30 strictly correlated electrons in a power-law dot with a dome-shaped core

In the continuous plane, 30 electrons have a density ρ that is the sum of a part ∝ (1 − r²/4)³ for r < 2, holding 1, and a part ∝ (1 + r²/16)⁻⁵, holding 29. Pairs at distance d repel with w = exp(−d/2)/d. V is the least mean repulsion of any plan, a joint distribution of the 30 positions with density ρ.

Bounds on V are rounded outwards (lower ones down, upper ones up), and percentages come from the printed numbers unless stated otherwise.

A first bound uses only ∫r²ρ = 1·0.8 + 29·(16/3) = 2332/15. As Σ_{i<j} d² = 30Σ|r_i|² − |Σr_i|², the mean d² of the 435 pairs is at most (2/29)·(2332/15) ≈ 10.72, and since w is falling and convex in d², V is at least 435 times w at that d²: V ≥ 25.8.

Upper bounds. The mean number N(r) within r is 1, 2, … at r = 0.352, 0.504, 0.625, 0.730, 0.827, 0.918, 1.01, 1.09, 1.18, 1.26, 1.34, 1.43, 1.51, 1.60, 1.69, 1.79, 1.89, 1.99, 2.09, 2.21, 2.33, 2.47, 2.61, 2.78, 2.97, 3.20, 3.49, 3.90, 4.60. Cut ρ into 3000 thin annuli of equal weight, deal them into 100 equally likely configurations, optimize each one's angles and rotate it at random. Placing electrons at N(r) = t, 1 + t, 2 + t, … for 0 < t < 1 gives V ≤ 87.574, the zigzag t, 2 − t, 2 + t, 4 − t, 4 + t, … gives 87.431, and annealing the deal gives 87.243 (75 s).

Lower bounds. Suppose w ≥ g = u(r) + u(r′) + Σ_{l≤L} K_l(r, r′) cos lθ at all radii and mutual angles θ, where each kernel K_l is positive semidefinite. Summed over all pairs and self-pairs, its term is a sum of squared multipole moments, which average at least those of ρ (zero for l > 0). So V ≥ 29∫ρu + ½∬ρρK₀ − ½Σ∫ρK_l(r, r). A semidefinite program finds g in 22 radial splines, and interval arithmetic checks it everywhere, lowering it slightly where needed. Gaps to the best plan are relative to its repulsion:
L | unknowns | V ≥ | gap | time | g at r = r′ = 1.7
0 | 253 | 36.687 | 58% | 5 s | 0.0537
1 | 506 | 61.413 | 30% | 12 s | 0.1245 + 0.1224 cos θ
2 | 759 | 74.174 | 15% | 15 s | 0.1839 + 0.2175 cos θ + 0.0873 cos 2θ
3 | 1012 | 80.641 | 7.6% | 22 s | 0.2291 + 0.2873 cos θ + 0.1447 cos 2θ + 0.0571 cos 3θ
4 | 1265 | 83.984 | 3.7% | 27 s | 0.2627 + 0.3390 cos θ + 0.1892 cos 2θ + 0.0940 cos 3θ + 0.0349 cos 4θ
6 | 1771 | 86.487 | 0.87% | 51 s | 0.3061 + 0.4100 cos θ + 0.2476 cos 2θ + 0.1430 cos 3θ + 0.0767 cos 4θ + 0.0358 cos 5θ + 0.0120 cos 6θ
8 | 2277 | 87.008 | 0.27% | 70 s | 0.3290 + 0.4503 cos θ + 0.2824 cos 2θ + 0.1730 cos 3θ + 0.1020 cos 4θ + 0.0564 cos 5θ + 0.0281 cos 6θ + 0.0116 cos 7θ + 0.0035 cos 8θ
12 | 3289 | 87.068 | 0.20% | 110 s | 0.3334 + 0.4579 cos θ + 0.2894 cos 2θ + 0.1789 cos 3θ + 0.1072 cos 4θ + 0.0610 cos 5θ + 0.0321 cos 6θ + 0.0150 cos 7θ + 0.0058 cos 8θ + 0.0016 cos 9θ + 0.0002 cos 10θ + 0.0001 cos 11θ + 0.0001 cos 12θ

So 87.068 ≤ V ≤ 87.243. What follows is uncertified. In the best plan, multipole fluctuations account for 4% of the unrounded gap (l = 1), 4% (l = 2), 2% (l = 3), 2% (l = 4) and 2% (l = 6). The rest is any other l, w − g on the plan's pairs, and discretization.

The bound's derivative approximates the Kantorovich potential v = δV/δρ; a trap −v would balance the repulsion. The last three columns are averages over the best plan, for an electron at r and for the count within r:
r | N(r) | ρ | v − v(6.3) | outward force | distance to nearest neighbour | count's variance
0.16 | 0.21 | 2.6 | 11.9 | 0.96 | 0.64 | 0.2
0.27 | 0.59 | 2.6 | 11.7 | 1.5 | 0.64 | 0.2
0.71 | 3.80 | 2.2 | 10.6 | 3.6 | 0.66 | 0.3
1 | 6.93 | 1.8 | 9.40 | 4.3 | 0.71 | 0.4
1.3 | 10.48 | 1.5 | 8.07 | 4.5 | 0.77 | 0.8
1.5 | 12.83 | 1.2 | 7.18 | 4.4 | 0.82 | 0.6
1.8 | 16.13 | 0.92 | 5.92 | 4.0 | 0.91 | 0.2
2.2 | 19.92 | 0.62 | 4.46 | 3.3 | 1.1 | 0.9
2.6 | 22.92 | 0.40 | 3.28 | 2.6 | 1.2 | 0.6
3.3 | 26.36 | 0.17 | 1.85 | 1.6 | 1.6 | 0.4
5.1 | 29.39 | 0.018 | 0.329 | 0.40 | 2.8 | 0.3
6.3 | 29.80 | 0.0045 | 0 | 0.17 | 3.8 | 0.2

How closely the rounded series for g follow w at r = r′ = 1.7 (rounded and not yet lowered, they can slightly exceed it):
θ | w | L = 1 | L = 2 | L = 4 | L = 12
15° | 1.8049 | 0.2427 | 0.4696 | 0.8379 | 1.2139
30° | 0.7319 | 0.2305 | 0.4159 | 0.6334 | 0.7205
45° | 0.4010 | 0.2110 | 0.3377 | 0.4010 | 0.3977
60° | 0.2514 | 0.1857 | 0.2490 | 0.2262 | 0.2508
75° | 0.1716 | 0.1562 | 0.1646 | 0.1376 | 0.1711
90° | 0.1250 | 0.1245 | 0.0966 | 0.1084 | 0.1248
105° | 0.0962 | 0.0928 | 0.0520 | 0.0950 | 0.0960
120° | 0.0779 | 0.0633 | 0.0315 | 0.0752 | 0.0778
150° | 0.0589 | 0.0185 | 0.0392 | 0.0463 | 0.0589
180° | 0.0537 | 0.0021 | 0.0537 | 0.0538 | 0.0537

Each program's dual is a relaxed pair distribution. In any plan 30 + 2⟨Σ_{i<j} cos lθ⟩ is a mean square, but these distributions need to keep it nonnegative only for l ≤ L:
l | L = 1 | L = 2 | L = 4 | L = 12 | plan
1 | 0.8 | 0.2 | 0.1 | 0.3 | 0.4
2 | −827 | 2.3 | 1.6 | 0.3 | 0.3
3 | 114 | −808 | 0.4 | 3 | 3.0
4 | 861 | 136 | 9 | 4 | 3
5 | −107 | 79 | −683 | 1.2 | 1.8
6 | −762 | 808 | 180 | 20 | 18